Ground-state bootstrap of two coupled Kerr oscillators with two- and three-photon driving

Bosonic modes a and b have, with no cut-off on the number of quanta,
  H = a†²a² − 2a†a − 0.25(a†³ + a³) + 2b†²b² − 4b†b − 2(b†² + b²) + 0.25(a†b + b†a) + (a†b† + ab).
Bound its lowest eigenvalue E₀ on both sides.

Bounds, including derived ones, are rounded outwards (lower ones down, upper ones up). Widths and growth factors come from the printed numbers.

Means are taken in a ground state, averaged over complex conjugation, so they are real. The equations of motion are
  [a, H] = 2a†a² − 0.75a†² − 2a + b† + 0.25b
  [b, H] = 4b†b² + a† + 0.25a − 4b† − 4b
Stationarity, ⟨[O, H]⟩ = 0, gives
  O = a: 2⟨a†a²⟩ − 0.75⟨a²⟩ − 2⟨a⟩ + 1.25⟨b⟩ = 0
  O = b: 4⟨b†b²⟩ + 1.25⟨a⟩ − 8⟨b⟩ = 0
  O = a²: 4⟨a†a³⟩ − 1.5⟨a†a²⟩ − 2⟨a²⟩ + 0.5⟨ab⟩ + 2⟨b†a⟩ − 1.5⟨a⟩ = 0
  O = a†b: −2⟨a†b†a²⟩ + 4⟨b†²ab⟩ + 0.75⟨a²b⟩ + ⟨a²⟩ + 0.25⟨a†a⟩ − 4⟨ab⟩ − 2⟨b†a⟩ − ⟨b²⟩ − 0.25⟨b†b⟩ = 0
  O = ab: 2⟨a†a²b⟩ + 4⟨b†ab²⟩ − 0.75⟨b†a²⟩ + 0.25⟨a²⟩ + ⟨a†a⟩ − 6⟨ab⟩ − 4⟨b†a⟩ + 0.25⟨b²⟩ + ⟨b†b⟩ + 1 = 0
No operator lowers the ground energy, so ⟨O†[H, O]⟩ ≥ 0:
  O = a: −2⟨a†²a²⟩ + 0.75⟨a³⟩ + 2⟨a†a⟩ − ⟨ab⟩ − 0.25⟨b†a⟩ ≥ 0
  O = a†: 2⟨a†²a²⟩ − 0.75⟨a³⟩ + 2⟨a†a⟩ + ⟨ab⟩ + 0.25⟨b†a⟩ − 2 ≥ 0
  O = b: −4⟨b†²b²⟩ − ⟨ab⟩ − 0.25⟨b†a⟩ + 4⟨b²⟩ + 4⟨b†b⟩ ≥ 0
  O = b†: 4⟨b†²b²⟩ + ⟨ab⟩ + 0.25⟨b†a⟩ − 4⟨b²⟩ + 4⟨b†b⟩ − 4 ≥ 0
  O = a†a: 2.25⟨a³⟩ − ⟨ab⟩ − 0.25⟨b†a⟩ ≥ 0
  O = a†b: 2⟨a†²b†a²b⟩ − 4⟨a†b†²ab²⟩ − 0.75⟨b†a³b⟩ − ⟨a†a²b⟩ − 0.25⟨a†b†a²⟩ + 4⟨a†ab²⟩ + 6⟨a†b†ab⟩ + ⟨b†ab²⟩ + 0.25⟨b†²ab⟩ − 4⟨b†²b²⟩ − 2⟨ab⟩ − 0.25⟨b†a⟩ + 4⟨b²⟩ + 2⟨b†b⟩ ≥ 0

By themselves, squares O†O with O above degree 2 add nothing, since their leading terms can't cancel. They count in the rows that impose both ⟨O†O⟩ ≥ 0 and ⟨O†[H, O]⟩ ≥ 0. The table has the least and greatest ⟨H⟩ that the constraints allow, for all O up to a degree, from exactly checked semidefinite duals. The width between them is relative to 1.00, the best upper bound's gain over the best coherent state, whose energy is about −14.635.

constraints | free moments | lower | upper | width | seconds
squares only | 37 | −15.981 | none | — | 0.05
both, degree 2 | 55 | −15.976 | −3.946 | 12 | 0.1
both, degree 3 | 129 | −15.6395 | −11.589 | 4.1 | 2
both, degree 4 | 241 | −15.634566 | −14.636 | 1.0 | 23

A trial state with 30 oscillator states a mode gives E₀ ≤ −15.634554. With constraints left out at degree 3, each bound's distance from the opposite end of the best interval, [−15.634566, −15.634554], grows by the factor in brackets:

restriction | lower | upper
O above degree 2 only annihilates | −15.765 (×26) | −5.358 (×2.5)
O above degree 2 has at most one creation operator | −15.698 (×13) | −9.171 (×1.6)
no O above degree 2 mixes modes | −15.695 (×12) | −8.840 (×1.7)
⟨O†[H, O]⟩ ≥ 0 only to degree 2, stationarity kept | −15.647 (×2.5) | −10.094 (×1.4)
⟨O†O⟩ only to degree 2 | −15.957 (×65) | −7.471 (×2.0)

With ⟨H⟩ at most the trial state's energy, the constraints bound other means, beside uncertified values.

mean of | certified at degree 3 | an optimum with squares only
a†a | [2.320, 2.343] | 2.42
b†b | [2.469, 2.481] | 2.48
a†²a² | [4.412, 4.509] | 4.27
a† + a | [2.84, 2.99] | 1.44
a†² + a² | [3.88, 3.99] | 2.55
a†b + b†a | [−4.573, −4.512] | −4.00
a†b† + ab | [−4.755, −4.709] | −4.34
a†b†ab | [5.902, 5.964] | 6.16

The best coherent state, rounded to a = 1.5 and b = −1.5, gives E₀ ≤ −14.625. The ratio ⟨a†²a²⟩/⟨a†a⟩² is in [0.803, 0.838], so the number distribution is narrower than Poisson's. The covariance of a†a and b†b is positive, in [0.08, 0.24].